A lower bound from overlapping impurity models for a C₁₄H₁₄ hydrocarbon with one hexagon in the Hubbard model

The molecule is C₁₄H₁₄, with the SMILES C=CC=C1C=C(C=C)C(=C)C(C=C)=C1. Its 14 carbons, numbered in that order, have one π orbital each, and the 14 bonds are 1–2–…–8, 9–10, 11–12–13, 4–14, 6–9, 9–11 and 11–14. The Hamiltonian is H = −t Σ hᵢⱼ + U Σ nᵢ↑nᵢ↓, where hᵢⱼ = Σσ (c†ᵢσ cⱼσ + h.c.) hops along a bond. Here t = 1 and U = 1.5, so energies are in units of t.

We bound E₀, the lowest energy of this finite lattice model with 14 π electrons, by writing H as small impurity models plus free electrons.

Bounds are rounded outwards (lower ones down, upper ones up). Gaps and their percentages come from the printed numbers.

The Hückel levels are ±2.355, ±1.755, ±1.618, ±1.154, ±1, ±0.618 and ±0.210, so 14 free electrons close a shell below a gap of 0.420. The best determinant found, which breaks spin symmetry with |n↑ − n↓| up to 0.51, gives −12.214 and a matrix-product state of bond dimension 320 gives E₀ ≤ −12.842. The difference, 0.628, serves as the correlation energy.

Let P be the spin-summed density matrix of free electrons at a temperature τ. For τ = 0.3, the best of seven tried for single atoms, the chemical potential is 0.00 and the occupations, each rounded from its full value, are over 1.99, 1.99 (×2), 1.96, 1.93, 1.77, 1.34, 0.66, 0.23, 0.07, 0.04, 0.01 (×2) and under 0.01. In P, atom i is tied to just one other orbital, its bath fᵢ ∝ Σ Pᵢⱼcⱼ over j ≠ i. Since 1.5n↑n↓ = 0.75(n − 1)² + 0.75(n − 1), we take from H, for each atom, the two-orbital piece 0.75(nᵢ − 1)² − vΣσ(c†ᵢσfᵢσ + h.c.), with fᵢ normalized. What remains has no interaction, and the lowest energies of all the parts add up to a lower bound, although the fᵢ overlap. A piece's lowest energy is 0.375 − √(0.140625 + 4v²). Below, fᵢ is row i of 100P, rounded and without its smallest entries, for the first of the equivalent atoms; v is tuned; and the slack is the piece's mean in the symmetry-averaged trial state less its bound.

atoms | fᵢ ∝ | v | energy ≥ | slack
1 | 74c₂ − 16c₄ − 5c₁₀ + 4c₆ + 4c₁₁ | 0.21 | −0.1881 | 0.073
2 | 74c₁ + 59c₃ − 11c₅ − 11c₁₄ + 4c₉ | 0.63 | −0.9397 | 0.030
3 | 59c₂ + 52c₄ − 9c₆ + 9c₁₀ − 9c₁₁ + 4c₈ + 4c₁₃ | 0.23 | −0.2185 | 0.097
4 | 54c₅ + 54c₁₄ + 52c₃ − 16c₁ − 14c₉ − 7c₇ − 7c₁₂ | 0.49 | −0.6743 | 0.053
5, 14 | 61c₆ + 54c₄ − 20c₈ − 18c₁₁ − 11c₂ − 11c₁₀ + 9c₁₃ | 0.32 | −0.3668 | 0.057
6, 11 | 61c₅ + 48c₇ + 45c₉ − 18c₁₄ − 9c₃ + 4c₁ − 3c₁₂ | 0.4 | −0.5086 | 0.062
7, 12 | 80c₈ + 48c₆ − 12c₁₀ − 7c₄ − 3c₁₁ | 0.56 | −0.8062 | 0.024
8, 13 | 80c₇ − 20c₅ − 12c₉ + 9c₁₄ + 4c₃ | 0.27 | −0.2825 | 0.039
9 | 69c₁₀ + 45c₆ + 45c₁₁ − 14c₄ − 12c₈ − 12c₁₃ + 4c₂ | 0.64 | −0.9589 | 0.038
10 | 69c₉ − 12c₇ − 12c₁₂ − 11c₅ − 11c₁₄ + 9c₃ − 5c₁ | 0.22 | −0.2032 | 0.072

The 14 pieces add up to at least −7.1109. H's one-body matrix less theirs has eigenvalues e = ±1.4193, ±0.8134, ±0.6882, ±0.2680, ±0.1401, ±0.0057 and ±0.0004, and the remainder is Σ e(n − 1) over those orbitals. With 14 electrons Σ e(n − 1) is at least −6.671, so E₀ ≥ −6.671 − 7.1109 = −13.7819. The 14 pieces' slacks add up to 0.727, which is 77% of the 0.9399 between this and the upper bound. The pieces take so much hopping that the gap at the Fermi level shrinks from 0.420 to almost nothing in the remainder.

With P unrounded, τ sets how far the baths reach. A piece can also be a bond with its baths (orthogonalized to it and each other), any one-body terms and tuned shares of U. Each bound is found and verified in about 0.4 s for atoms and 1.7 s for bonds, and gaps are shares of the correlation energy.

τ | neighbours' share of Σ Pᵢⱼ², i ≠ j | E₀ ≥ from 14 atoms | gap | E₀ ≥ from 14 bonds | gap
0.1 | 87% | −14.172 | 212% | −13.166 | 52%
0.2 | 91% | −13.875 | 164% | −13.201 | 57%
0.3 | 93% | −13.773 | 148% | −13.188 | 55%
0.5 | 97% | −13.829 | 157% | −13.145 | 48%
0.7 | 98% | −13.985 | 182% | −13.144 | 48%
1 | 99% | −14.170 | 211% | −13.189 | 55%
2 | 99.9% | −14.382 | 245% | −13.282 | 70%

At τ = 0.7, the 18 connected triples with their baths (up to six orbitals, 56 s) give E₀ ≥ −13.011, a gap of 27%. Without baths, the bounds and gaps are −17.419 (729%) for atoms, −15.713 (457%) for bonds, −14.316 (235%) for triples and −13.605 (121%) for connected sets of four. At best, −13.011 ≤ E₀ ≤ −12.842. At other U, the best of those temperatures give:

U | best determinant | E₀ ≤ | τ | E₀ ≥ from atoms | gap | τ | E₀ ≥ from bonds | gap
1 | −13.918 | −14.215 | 0.3 | −14.808 | 200% | 0.1 | −14.387 | 58%
2 | −10.647 | −11.613 | 0.5 | −12.852 | 128% | 0.7 | −12.001 | 40%
4 | −6.477 | −7.977 | 1 | −9.902 | 128% | 1 | −8.558 | 39%
8 | −3.431 | −4.557 | 2 | −6.333 | 158% | 2 | −5.037 | 43%